Searching for the best lower bound from a fixed number of operators: 8 electrons in 7 orbitals of selenium dioxide with its Se–O3 bond stretched to 1.80 Å

Selenium dioxide (O₂Se, SMILES O=[Se]=O, with its heavy atoms numbered from the left), with its Se–O3 bond stretched from 1.57 to 1.80 Å. Bond lengths in Å: O1–Se 1.57. We keep 8 electrons in 7 localized RHF/def2-SVP orbitals, and freeze the other 42. Filled in the mean field: 1 = σ(O1–Se), 2 = sp(Se), 3 = π(O1–Se), 4 = σ(Se–O3). Empty: 5 = π*(O1–Se–O3), 6 = σ*(Se–O3), 7 = σ*(O1–Se).

Let a_p and b_p remove an up and a down electron from orbital p, and E_pq = a_p†a_q + b_p†b_q. Then H = Σ h_pq E_pq + ½ Σ (pq|rs) (E_pq E_rs − δ_qr E_ps) is defined by these rounded integrals, with h_pq = h_qp and (pq|rs) = (qp|rs) = (rs|pq). Any others are set to zero. That can drop small repulsion integrals. With that and the rounding, this H is only a model of the active space. Energies are in millihartree.
h11 = −4327, h22 = −3281, h33 = −3362, h44 = −3279, h55 = −2901, h66 = −2619, h77 = −2930, h12 = −209, h14 = −66, h16 = 35, h17 = −185, h24 = −192, h26 = −84, h27 = 186, h35 = −144, h46 = −226, h47 = 38, h67 = 95
(11|11) = 805, (11|22) = 349, (11|33) = 587, (11|44) = 309, (11|55) = 410, (11|66) = 341, (11|77) = 564, (22|22) = 554, (22|33) = 303, (22|44) = 342, (22|55) = 363, (22|66) = 346, (22|77) = 377, (33|33) = 567, (33|44) = 268, (33|55) = 392, (33|66) = 298, (33|77) = 456, (44|44) = 659, (44|55) = 369, (44|66) = 536, (44|77) = 328, (55|55) = 386, (55|66) = 364, (55|77) = 378, (66|66) = 484, (66|77) = 341, (77|77) = 468
(12|12) = 12, (13|13) = 65, (15|15) = 13, (16|16) = 13, (17|17) = 132, (23|23) = 18, (24|24) = 20, (25|25) = 54, (26|26) = 37, (27|27) = 48, (35|35) = 113, (37|37) = 25, (45|45) = 11, (46|46) = 150, (47|47) = 11, (56|56) = 19, (57|57) = 21, (67|67) = 22
(11|12) = 25, (11|16) = −30, (11|17) = 140, (11|27) = −75, (11|35) = 110, (11|46) = 63, (11|47) = −19, (11|67) = −47, (22|17) = −57, (22|26) = −22, (22|27) = 19, (22|35) = −62, (22|46) = 72, (22|47) = 16, (22|67) = 22, (33|12) = 14, (33|16) = −24, (33|17) = 111, (33|27) = −54, (33|35) = 132, (33|46) = 45, (33|47) = −12, (33|67) = −32, (44|16) = 25, (44|17) = −41, (44|24) = 38, (44|26) = 62, (44|27) = 16, (44|35) = −52, (44|46) = −101, (55|17) = 19, (55|24) = 10, (55|26) = 16, (55|27) = −17, (55|35) = 14, (55|67) = −9, (66|16) = 16, (66|17) = −21, (66|24) = 18, (66|26) = 36, (66|35) = −31, (66|46) = −82, (77|12) = 10, (77|16) = −16, (77|17) = 69, (77|27) = −32, (77|35) = 52, (77|46) = 47, (77|67) = −19
(12|17) = −12, (12|27) = −21, (13|15) = 13, (13|23) = 11, (13|25) = −18, (13|37) = 9, (13|56) = −8, (13|57) = 29, (14|46) = 11, (14|67) = −8, (15|37) = 17, (16|17) = −25, (16|35) = −19, (17|27) = −14, (17|35) = 94, (17|46) = −10, (17|67) = −18, (23|25) = −30, (23|37) = −11, (23|57) = 8, (24|26) = 25, (24|27) = 11, (24|46) = 10, (25|37) = 12, (25|56) = 12, (25|57) = −11, (26|27) = 16, (26|46) = −11, (27|35) = −15, (27|67) = 9, (35|67) = −16, (46|67) = −8, (47|67) = 12

E₀ is the lowest energy of this finite-basis H for 8 electrons with total spin 0. ⟨H⟩ is linear in the moments γ_pq = ⟨E_pq⟩ and Γ(pq|rs) = ⟨E_pq E_rs⟩ − δ_qr γ_ps, the spin-free one- and two-electron reduced density matrices (RDMs). As H is real, we can take the state to be real, with γ_pq = γ_qp and Γ(pq|rs) = Γ(rs|pq) = Γ(qp|sr). Minimizing ⟨H⟩ over all values of the moments that meet a chosen set of necessary conditions is a semidefinite program, and gives a lower bound (the variational 2-RDM method, or bootstrap).

Our operators are the excitations E_pq, the triplet excitations M_pq = √6 b_p†a_q, the singlet pairs S_pq = b_q a_p + b_p a_q, the triplet pairs T_pq = √6 a_q a_p, the hole pairs S† and T†, and c_p = √2 a_p and c†. The square roots only clear fractions. Averaging a state over all directions of its spin leaves γ and Γ unchanged, so we always do so, for trial states too. Then γ and Γ determine the averages of our operators' products. Normal ordering gives
⟨S_pq†S_rs⟩ = Γ(pr|qs) + Γ(ps|qr)
⟨T_pq†T_rs⟩ = Γ(pr|qs) − Γ(ps|qr)
⟨c_p†c_q⟩ = γ_pq
For holes, replace γ_pq by 2δ_pq − γ_pq, and add 2δ_pq w_rs + 2δ_rs w_pq − δ_ps w_rq − δ_rq w_ps to each Γ(pq|rs), where w = δ − γ.

The N-representability conditions that we impose are:
- Sum rules, two for the number of electrons and one for the total spin: Σ γ_pp = 8, Σ_r Γ(pq|rr) = 7γ_pq and Σ_r Γ(pr|rq) = −2γ_pq.
- Box bounds: 0 ≤ γ_pp ≤ 2, 0 ≤ Γ(pp|qq) ≤ 4, and any other γ is within ±1 and Γ within ±2.
- ⟨A†A⟩ ≥ 0 for each single operator A above.
- The square O†O has ⟨O†O⟩ ≥ 0 for every real combination O of the operators in a chosen basis, so that their moment matrix ⟨A†B⟩ is positive semidefinite. It has a block for each type of operator, and the constant 1 counts as type E. Complete blocks give the P (S, T), Q (S†, T†) and G (E, M) conditions.

This H is small enough to diagonalize, so we do that first. To make a trial state, we take the main kets of the exact lowest state, and optimize and round their amplitudes. This trial state, which we don't normalize, gives an upper bound. In its kets, pq creates the singlet pair a_p†b_q† + a_q†b_p†, and pp creates a_p†b_p†.
ψ = 200|11 22 33 44⟩ − 33|11 22 44 55⟩ − 23|11 22 33 66⟩ − 13|11 22 35 44⟩ − 11|22 33 44 77⟩ − 8|11 33 44 55⟩ − 8|17 22 35 44⟩ − 6|11 33 44 77⟩ − 4|11 22 44 77⟩ + 4|11 22 55 66⟩ − 4|11 24 33 66⟩ + 4|11 27 35 44⟩ − 4|11 33 44 66⟩ − 3|11 27 33 44⟩ − 3|12 33 44 77⟩ + 3|13 22 44 57⟩ − 3|17 22 44 55⟩ − 2|11 22 33 55⟩ + 2|11 22 35 66⟩ − 2|11 22 46 55⟩ − 2|11 25 37 44⟩ + 2|11 27 44 55⟩ − 2|11 33 44 67⟩ + 2|11 44 55 77⟩ − 2|12 33 44 55⟩ + 2|16 22 35 44⟩ + 2|17 22 33 44⟩ + 2|22 33 44 67⟩ + 2|22 44 55 77⟩ − |11 22 35 46⟩ − |11 24 33 55⟩ − |11 27 35 66⟩ + |11 35 44 77⟩ + |12 44 55 77⟩ + |16 22 44 55⟩ + |17 22 33 46⟩ + |17 22 35 66⟩ + |17 33 44 55⟩ − |22 33 44 66⟩ + |22 33 66 77⟩ − |22 35 44 77⟩
Its energy is U ≈ −17581.807, and its correlation energy, counted from its first ket, is 71. The orbitals hold 1.98, 1.99, 1.93, 1.97, 0.08, 0.03 and 0.02 electrons. By the gap we mean U minus the lower bound, and by a gain or loss a rise or fall of the lower bound. We also solve with complete blocks beforehand, and use that bound and E₀ to judge our progress and decide when to stop.

We start with these operators in the basis:
Complete blocks: S, T
The bound is then −19928.

We may add 15 operators, and want the smallest gap. We first choose them greedily. At each step we look for single operators or small groups that would rule out the current minimizer, and shortlist them, mainly by cheap estimates that use ψ. We try each candidate by solving again, and keep the one that raises the bound most per operator. Those that we show or work through are picked afterwards: the winner, and a sample that favours large gains and violations. Choices are made before rounding, and ties or very near ties are broken arbitrarily. Gains, losses and computed bounds follow from the rounded gaps, so a very small gain or loss shows as zero. Moments, matrix entries, weights and other diagnostics are each rounded from unrounded values, so they can disagree in the last digits, or show as zero when small. Numbers are computed in floating point unless they are called proved. Proved bounds are rounded outwards, and the windows between them come from the printed numbers. By the minimizer we mean the optimal moments, taken near their analytic centre if they aren't unique.

The dual solution is a certificate: it writes ⟨H⟩ as the bound plus nonnegative terms, such as weighted squares. A term's slack is its value in ψ, so the slacks add up to the gap and show where the bound, or ψ, falls short. In a tight certificate, an operator's square can therefore have a large weight only if the operator nearly annihilates ψ. A certificate's split into squares isn't unique, so squares that we quote in different places can come from different splits. If a square averages to −v at the minimizer, forcing it up to zero should raise the bound by about kv²/2, where k is its stiffness. A new operator often gains more than that, since it allows other squares too. One extra solve gives the stiffness of every square: 1/k = gᵀ(∇²Φ)⁻¹g, where g is the gradient of that average with respect to the independent moments, and Φ = −μ Σ log det is the interior-point solver's barrier, summed over the blocks and scalar inequalities, at the central path's point with μ = gap/200.

Step 1. The gap is 2346. We try 12 candidates, and show 8.
Slack in each block or other part of the certificate, leaving out any that rounds to zero: box bounds 330, single operators 20, S 1102, T 894.
Terms with most slack, taking at most one from each block: the square of T37 − 0.99 T13 + 0.67 T57 − 0.56 T15 + … with weight 57 has 321; the square of S12 − 0.97 S27 + 0.56 S26 − 0.5 S22 + … with weight 57 has 199.
The off-diagonal moments that lower the minimizer's energy most, relative to ψ, are Γ(11|35) = −2 (−0.21 in ψ; coefficient 220 in ⟨H⟩, counting every term with this moment), γ24 = 0.75 (0.01 in ψ; coefficient −384 in ⟨H⟩) and Γ(11|27) = 1.48 (−0.07 in ψ; coefficient −150 in ⟨H⟩).
add | lowest eigenvector of the enlarged matrix | eigenvalue −v | eigenvector's square in ψ | k | kv²/2 | gain
E11, E35, E44 | 0.7 E35 − 0.5 E44 + 0.5 E11 | −2.1 | 0.08 | 220 | 485 | 274
E13, E15 | 0.7 E13 − 0.7 E15 | −1.2 | 0.01 | 200 | 144 | 139
M13, M15 | 0.7 M13 − 0.7 M15 | −3.5 | 0.02 | 61 | 374 | 219
M23, M25, M43 | 0.6 M23 + 0.6 M43 + 0.5 M25 | −4.8 | 0.03 | 19 | 219 | 177
M23, M43 | 0.7 M23 + 0.7 M43 | −3.2 | 0.04 | 25 | 128 | 101
S22†, S24†, S44† | 0.7 S44† + 0.6 S24† + 0.4 S22† | −3.6 | 0.03 | 38 | 246 | 163
S24†, S44† | 0.7 S24† + 0.7 S44† | −2.9 | 0.02 | 75 | 315 | 127
T13†, T15† | 0.7 T13† + 0.7 T15† | −3.5 | 0.02 | 94 | 576 | 275
We keep T13† and T15†. Since T15† puts an electron into the nearly full σ(O1–Se), it nearly annihilates ψ, and its square averages to only 0.038 there. The new certificate has T15† in the square of T13† + 0.67 T15†, with weight 83, and its cross terms with T15† supply 111 of the coefficient 220 of Γ(11|35) in ⟨H⟩.

Step 2. The gap is 2071. We try 13 candidates, and show 8.
(a) The minimizer has γ12 = 0.62 (0.01 in ψ; coefficient −418 in ⟨H⟩) and γ77 = 0.56 (0.02 in ψ). For A = T17† and B = T27†,
⟨A†A⟩ = 6 − 3γ11 − 3γ77 + Γ(11|77) − Γ(17|71) = 0
⟨A†B⟩ = −3γ12 + Γ(12|77) − Γ(17|72) = −3.45, ⟨B†B⟩ = 6 − 3γ22 − 3γ77 + Γ(22|77) − Γ(27|72) = 0.23
So O = A + B has ⟨O†O⟩ = −6.7, against 0.02 in ψ.
Adding T17† and T27† would give the enlarged matrix the lowest eigenvalue −3.3, whose eigenvector's square has stiffness 41, which suggests a gain of 223. They gain 142, though neither helps alone.
(b) The minimizer has γ17 = 0.33 (0.03 in ψ; coefficient −370 in ⟨H⟩) and γ77 = 0.56 (0.02 in ψ). For A = T13† and B = T37†,
⟨A†A⟩ = 6 − 3γ11 − 3γ33 + Γ(11|33) − Γ(13|31) = 0
⟨A†B⟩ = 3γ17 + Γ(13|37) − Γ(17|33) = 1.86, ⟨B†B⟩ = 6 − 3γ33 − 3γ77 + Γ(33|77) − Γ(37|73) = 0.48
So O = A − 0.9B has ⟨O†O⟩ = −3.0, against 0.12 in ψ.
Adding T37† would give eigenvalue −1.7 and stiffness 60, so we expect 87. It gains 72.
Gains from other candidates: M23 and M43 → 69; S22†, S24† and S44† → 147; S24† and S44† → 129; T23† → 48; T25† → 12; T34† → 48.
We keep T37†, which puts a triplet pair into π(O1–Se) and σ*(O1–Se).

Step 3. The gap is 1999. We try 12 candidates, and show 10.
The minimizer has γ12 = 0.72 (0.01 in ψ; coefficient −418 in ⟨H⟩), γ24 = 0.77 (0.01 in ψ; coefficient −384 in ⟨H⟩), γ14 = 0.44 (0.00 in ψ; coefficient −132 in ⟨H⟩), γ11 = 1.92, γ22 = 1.92 and γ44 = 1.50. For O = c2† + 0.9 c1† + 0.7 c4†,
⟨O†O⟩ = [2 − γ22] + 0.81[2 − γ11] + 0.49[2 − γ44] − 1.8γ12 − 1.4γ24 − 1.26γ14 = 0.08 + 0.06 + 0.25 − 1.30 − 1.08 − 0.55 = −2.54, against 0.02 in ψ.
Adding c1†, c2† and c4† would give eigenvalue −1.1 and stiffness 430, so we expect 260. They gain 179.
Other candidates:
add | eigenvector | −v | in ψ | k | kv²/2 | gain
M12, M22, M42 | 0.6 M22 + 0.6 M12 + 0.5 M42 | −5.1 | 0.02 | 10 | 130 | 63
S24†, S44† | 0.7 S24† + 0.7 S44† | −3.1 | 0.02 | 67 | 322 | 124
T17†, T27†, T47† | 0.6 T17† + 0.6 T27† + 0.4 T47† | −4.6 | 0.01 | 30 | 317 | 231
T23† | 0.7 T15† + 0.7 T23† − 0.2 T13† + 0.04 T37† | −1.8 | 0.02 | 30 | 49 | 50
T25† | 0.7 T25† − 0.6 T13† + 0.3 T15† + 0.2 T37† | −1.7 | 0.01 | 26 | 38 | 38
T34† | 0.7 T13† + 0.6 T34† − 0.1 T37† − 0.1 T15† | −1.9 | 0.01 | 24 | 43 | 55
T36† | 0.8 T13† + 0.5 T36† − 0.3 T37† + 0.07 T15† | −0.92 | 0.065 | 41 | 17 | 32
T56† | 0.7 T13† + 0.6 T15† + 0.3 T56† − 0.2 T37† | −0.37 | 0.48 | 180 | 12 | 24
T57† | 0.6 T13† + 0.6 T15† − 0.4 T57† − 0.2 T37† | −1.3 | 1.1 | 130 | 110 | 99
We keep T57†, which puts a triplet pair into π*(O1–Se–O3) and σ*(O1–Se).

Step 4. The gap is 1900. We try 12 candidates, and show 10.
The minimizer has Γ(24|44) = −0.94 (0.00 in ψ; coefficient 76 in ⟨H⟩), γ24 = 0.71 (0.01 in ψ; coefficient −384 in ⟨H⟩), γ22 = 1.97, γ44 = 1.71, Γ(22|44) = 3.37, Γ(24|42) = −1.69 and Γ(44|44) = 1.42. For O = S24† + S44†,
⟨O†O⟩ = [2 − γ22 − γ44 + Γ(22|44) + Γ(24|42)] + [4 − 4γ44 + 2Γ(44|44)] + 2[2Γ(24|44) − 2γ24] = 0.00 + 0.00 − 6.60 = −6.60, against 0.04 in ψ.
Adding S24† and S44† would give eigenvalue −3.3 and stiffness 59, so we expect 321. They gain 119.
Other candidates:
add | eigenvector | −v | in ψ | k | kv²/2 | gain
M14, M24, M42 | 0.7 M24 − 0.6 M42 + 0.5 M14 | −6.3 | 0.05 | 5.8 | 115 | 89
M24, M42 | 0.7 M24 − 0.7 M42 | −4.4 | 0.07 | 6.9 | 67 | 34
T17†, T27† | 0.7 T27† + 0.7 T17† | −3.2 | 0.01 | 44 | 225 | 184
T17†, T27†, T47† | 0.6 T17† + 0.6 T27† + 0.5 T47† | −4.6 | 0.01 | 27 | 286 | 222
T23† | 0.7 T23† + 0.6 T15† − 0.4 T13† + 0.1 T37† + … | −1.5 | 0.03 | 26 | 29 | 51
T36† | 0.8 T13† + 0.6 T36† − 0.2 T37† + 0.05 T15† + … | −1.1 | 0.06 | 45 | 27 | 39
T45† | 0.7 T45† + 0.5 T15† − 0.5 T13† − 0.2 T57† + … | −1.9 | 0.19 | 23 | 42 | 50
T56† | 0.7 T13† + 0.7 T15† + 0.3 T56† − 0.2 T57† + … | −0.30 | 0.54 | 150 | 7 | 23
c1†, c2†, c4† | 0.6 c2† + 0.6 c1† + 0.5 c4† | −1.3 | 0.01 | 450 | 380 | 300
We keep c1†, c2† and c4†. Since c4† puts an electron into the nearly full σ(Se–O3), it nearly annihilates ψ, and its square averages to only 0.028 there. The new certificate has c4† in the square of c2† + 0.94 c4† + 0.3 c1†, with weight 166, and its cross terms with c4† supply −312 of the coefficient −384 of γ24 in ⟨H⟩.

Step 5. The gap is 1600. We try 14 candidates, and show 8.
Slack by part: box bounds 1, single operators 11, S 1109, T 388, T† 86, c† 5.
Terms with most slack: the square of S33 + 0.76 S35 + 0.69 S17 + 0.63 S11 + … with weight 49 has 225; the square of T17 − 0.65 T12 − 0.58 T46 + 0.39 T24 + … with weight 26 has 97; the square of T13† + 0.8 T15† − 0.53 T37† − 0.37 T57† with weight 105 has 86.
Off the diagonal, the energy is lowered most by Γ(11|27) = 1.36 (−0.07 in ψ; coefficient −150 in ⟨H⟩), Γ(11|17) = −0.56 (0.03 in ψ; coefficient 280 in ⟨H⟩) and Γ(26|44) = −1.26 (0.00 in ψ; coefficient 124 in ⟨H⟩).
The minimizer has Γ(11|27) = 1.36 (−0.07 in ψ; coefficient −150 in ⟨H⟩) and Γ(12|71) = −0.94 (0.03 in ψ; coefficient −24 in ⟨H⟩). For A = T12† and B = T17†,
⟨A†A⟩ = 6 − 3γ11 − 3γ22 + Γ(11|22) − Γ(12|21) = 0
⟨A†B⟩ = −3γ27 + Γ(11|27) − Γ(12|71) = 2.41, ⟨B†B⟩ = 6 − 3γ11 − 3γ77 + Γ(11|77) − Γ(17|71) = 0
So O = A − B has ⟨O†O⟩ = −4.8, against less than 0.01 in ψ.
Adding T12† and T17† would give eigenvalue −2.4 and stiffness 57, so we expect 164. They gain 83, though neither helps alone.
Other candidates:
add | eigenvector | −v | in ψ | k | kv²/2 | gain
M14, M24, M42 | 0.6 M24 − 0.6 M42 + 0.5 M14 | −5.3 | 0.05 | 6.1 | 86 | 39
M42, M44, M46 | 0.6 M44 − 0.6 M42 + 0.5 M46 | −4.8 | 0.04 | 20 | 230 | 130
S24†, S44† | 0.7 S24† + 0.7 S44† | −2.6 | 0.02 | 79 | 267 | 124
T23† | 0.7 T23† + 0.6 T15† + 0.5 T13† + 0.03 T57† + … | −2.3 | 0.02 | 15 | 40 | 27
T25† | 0.7 T25† − 0.7 T13† + 0.2 T37† + … | −0.41 | 0.018 | 16 | 1 | 1
T34† | 0.7 T34† + 0.6 T13† − 0.3 T15† − 0.07 T37† + … | −2.2 | 0.03 | 12 | 29 | 5
T56† | 0.7 T13† + 0.5 T15† + 0.3 T56† − 0.2 T37† + … | −0.38 | 0.66 | 110 | 8 | 20
We keep S24† and S44†. The new certificate has S44† in the square of S44† + 0.49 S24†, with weight 61, and its cross terms with S44† supply −120 of the coefficient −384 of γ24 in ⟨H⟩.

In tables, O combines the new operators, and perhaps some already in the basis, so that its square has a negative average at the minimizer.

Steps 6 to 10, showing only what we keep:
step | gap | add | O | ⟨O†O⟩ | in ψ | gain
6 | 1476 | S46† | S44† − 0.9 S46† | −2.1 | 0.05 | 41
7 | 1435 | T12†, T17† | T12† − T17† | −5.1 | <0.01 | 87
8 | 1348 | T35† | T12† − 0.8 T35† | −3.7 | <0.01 | 48
9 | 1300 | T27† | T17† + 0.7 T27† | −1.5 | 0.01 | 41
10 | 1259 | S26† | S24† + S26† + 0.9 S46† | −1.5 | 0.01 | 34

With 15 operators added, the bound is −18807 and the gap is 1225.

Later choices can make earlier ones redundant, so we next try swaps. We take out each of the added operators in turn, try up to 20 likely others in its place, and list the best of them. For up to seven rounds we make the best swap, unless it gains very little. After the first round, a table may show only the best swap and a random sample of the others.

Swap 1. The gap is 1225.
take out | gap without it | put in | gap then
S24† | 1352 | T23† | 1323
S26† | 1259 | T23† | 1230
S44† | 1405 | T23† | 1358
S46† | 1313 | T23† | 1271
T12† | 1367 | T14† | 1336
T13† | 1935 | T34† | 1910
T15† | 1799 | T56† | 1764
T17† | 1378 | T23† | 1356
T27† | 1265 | T14† | 1235
T35† | 1272 | T23† | 1233
T37† | 1568 | T23† | 1513
T57† | 1463 | T23† | 1417
c1† | 1354 | T47† | 1304
c2† | 1356 | T23† | 1319
c4† | 1354 | T47† | 1279
These swaps would gain very little, if anything, so we stop.

A greedy search favours the blocks that it has already opened. So for each block that lacks more than 7 operators at the start, we also try filling it first, and using the others only once it stops gaining. In both stages we undo any last steps that gain little per operator. These are the operators picked, with the gap after each:
Block E first: E11, E35 and E44 → 2072; E24 → 1934; E22 and E71 → 1679; E33 → 1530; E12 → 1388; E72 → 1269; E21 → 1181; E17, E53 and E61 → 922; E64 → 853; E42 → 782.
Block M first: M13 and M15 → 2127; M23 and M43 → 2015; M21, M27 and M41 → 1847; M31 → 1786; M47 → 1747; M14, M24 and M42 → 1650; M25 and M45 → 1554; M46 → 1511.
Block S† first: S24† and S44† → 2219; S22† → 2183; S46† → 2155; S26† → 2113; S16† → 2054; S14† → 2039; S11† and S33† → 1972; S17† → 1867; S35† → 1750; S77† → 1657; S55† → 1579; S12† → 1510; S27† → 1439.
Block T† first: T13† and T15† → 2071; T37† → 1999; T57† → 1900; T17† and T27† → 1716; T12† → 1652; T47† → 1600; T25† and T45† → 1514; T23† → 1441; T24†, T26† and T46† → 1319; T16† → 1274.
We also try a beam search, with a tighter shortlist. It extends each basis by only its most promising candidates, and keeps the best four such bases of each size, counting those with equal gaps as one. It ends with the same operators as the greedy search.

We can also work downwards, by completing blocks and then repeatedly dropping the new operators that the certificate needs least, until few enough are left:
blocks completed | new operators | gap with them all | left after pruning | gap
E | 50 | 35.4 | 1, E11, E12, E17, E24, E26, E27, E33, E35, E44, E46, E53, E55, E66, E77 | 837
M | 49 | 598 | M11, M12, M13, M14, M15, M16, M17, M21, M23, M25, M27, M33, M35, M57, M74 | 1607
S† | 28 | 843 | S11†, S12†, S13†, S15†, S17†, S22†, S23†, S24†, S33†, S35†, S37†, S44†, S46†, S55†, S77† | 1542
T† | 21 | 1124 | T12†, T13†, T14†, T15†, T16†, T17†, T23†, T24†, T25†, T26†, T27†, T37†, T45†, T46†, T57† | 1248
all | 162 | 8.38 | 1, E11, E17, E26, E33, E35, E44, E53, E77, M12, M22, S12†, S22†, T26†, T46† | 1250

The best choice that we kept is E11, E12, E17, E21, E22, E24, E33, E35, E42, E44, E53, E61, E64, E71 and E72, with a gap of 782 against the greedy 1225. It has 0 operators in common with the greedy choice.

Completing every block, which gives all of P, Q and G, would leave a gap of 8.38. Adding the T1 and T2 conditions as well, ⟨O†O + OO†⟩ ≥ 0 for every cubic O, would leave 1.356.

The sum-of-squares certificate for the conditions that we chose, rounded to rational numbers and verified in exact arithmetic, proves E₀ ≥ −18364. These are some of its main squares:
weight | operator | slack
210 | S46 − 0.26 S66 − 0.23 S44 + 0.2 S24 + … | 51
143 | E22 − 0.64 E11 − 0.39 E21 − 0.33 E35 + … | 33
122 | E44 − 0.69 E11 + 0.47 E24 − 0.42 E35 + … | 65
93 | E17 − 0.32 E21 + 0.27 E35 + 0.26 E53 + … | 16
56 | S66 + 0.44 S44 + 0.25 S22 + 0.16 S16 + … | 37
20 | T25 − 0.42 T45 + 0.41 T23 − 0.27 T15 + … | 26
To see why E11 and E22 go together, note that E11|11 22 33 44⟩ = E22|11 22 33 44⟩. So this ket of ψ is annihilated by E11 − E22. Its square averages to 0.039 in ψ, against 4.0 for E11 alone.
Note that E44|11 22 33 44⟩ = E11|11 22 33 44⟩. So this ket of ψ is annihilated by E44 − E11. Its square averages to 0.077 in ψ, against 3.9 for E44 alone.

With the trial state, we have proved −18364 ≤ E₀ ≤ −17581, a window of 783, or 11 times ψ's correlation energy. Our earlier diagonalization gave E₀ ≈ −17583, so the lower bound is off by 781 and the upper by 2.